The band edge of a layered potential

(a) A particle on the line has H = −d²/dx² + V (ħ²/2m = 1). V is periodic, and each period has layers of widths w = (1/4, 1, 1/2, 1) and heights h = (0, 6, 8, 2). Enclose the bottom E₀ of the spectrum.
(b) As in (a), with h = (0, 6, 8, 6).

Bounds are rounded outwards (lower ones down, upper ones up), the free gap is rounded down, and the rank-one test's sum is rounded up. Percentages come from the rounded numbers as printed.

(a) The bottom belongs to a periodic function, and H ≥ V + W′ − W² for any W. The mean of V is μ = (6 + 4 + 2)/(11/4) = 48/11, an upper bound. With W′ = μ − V, W passes the interfaces at 0, 12/11, −6/11, −26/11, 0 plus a constant, so centring it gives E₀ ≥ 48/11 − (19/11)² = 167/121 > 1.380.

On one period −d²/dx² ≥ Δ(1 − |1⟩⟨1|), with Δ ≤ 4π²/(Σw)², the free gap, and |1⟩ the normalized constant. By Cauchy–Schwarz, H ≥ E if E < Δ and Σw/(h + Δ − E) ≤ Σw/Δ. Here 64π²/121 > 26/5 = Δ, and E = 3 passes the rank-one test: 5/44 + 5/41 + 5/102 + 5/21 ≤ 0.5228 ≤ 55/104. So E₀ ≥ 3.

For an upper bound let g be periodic with mean zero and g″ = V − μ, so that ∫Vg = −∫g′². At depth t in each layer, the first-order correction is
  g = 23/44 − 6t/11 − 24t²/11: ∫g′² = 39/121, ∫g² = 1681/38720
  g = 1/4 − 18t/11 + 9t²/11: ∫g′² = 108/121, ∫g² = 1421/9680
  g = 20t²/11 − 25/44: ∫g′² = 200/363, ∫g² = 1115/11616
  g = −5/44 + 20t/11 − 13t²/11: ∫g′² = 316/363, ∫g² = 5887/29040
In all ∫g′² = 29/11, ∫g² = 1721/3520 and ∫(V − μ)g² = −48/605. So 1 + (4/5)g gives E₀ ≤ 48/11 + (−696/275 − 768/15125)/(11/4 + 1721/5500) < 3.521.

So 3.000 ≤ E₀ ≤ 3.521, a gap of 61% of the depth below V's mean (0.859). Numerically (uncertified) E₀ ≈ 3.5043. On the same scale the lower bounds 1.380 and 3.000 miss it by 247% and 59%, and the upper bounds 4.364 and 3.521 by 100% and 1.9%.

(b) The mean of V is μ = (6 + 4 + 6)/(11/4) = 64/11, an upper bound. With W′ = μ − V, W passes the interfaces at 0, 16/11, 14/11, 2/11, 0 plus a constant, so centring it gives E₀ ≥ 64/11 − (8/11)² = 640/121 > 5.289.

Here 64π²/121 > 26/5 = Δ, and E = 11/3 passes the rank-one test: 15/92 + 15/113 + 15/286 + 15/113 ≤ 0.481 ≤ 55/104. So E₀ ≥ 11/3 > 3.666.

At depth t in each layer, the first-order correction is
  g = 4/11 + 8t/11 − 32t²/11: ∫g′² = 16/363, ∫g² = 47/1210
  g = 4/11 − 8t/11 + t²/11: ∫g′² = 148/363, ∫g² = 21/605
  g = −3/11 − 6t/11 + 12t²/11: ∫g′² = 6/121, ∫g² = 123/2420
  g = −3/11 + 6t/11 + t²/11: ∫g′² = 148/363, ∫g² = 21/605
In all ∫g′² = 10/11, ∫g² = 7/44 and ∫(V − μ)g² = −62/605. So 1 + g gives E₀ ≤ 64/11 + (−10/11 − 62/605)/(11/4 + 7/44) = 2407/440 < 5.471.

So 5.289 ≤ E₀ ≤ 5.471, a gap of 51% of the depth below V's mean (0.358). Numerically (uncertified) E₀ ≈ 5.4597. On the same scale the lower bounds 5.289 and 3.666 miss it by 48% and 501%, and the upper bounds 5.819 and 5.471 by 100% and 3.2%.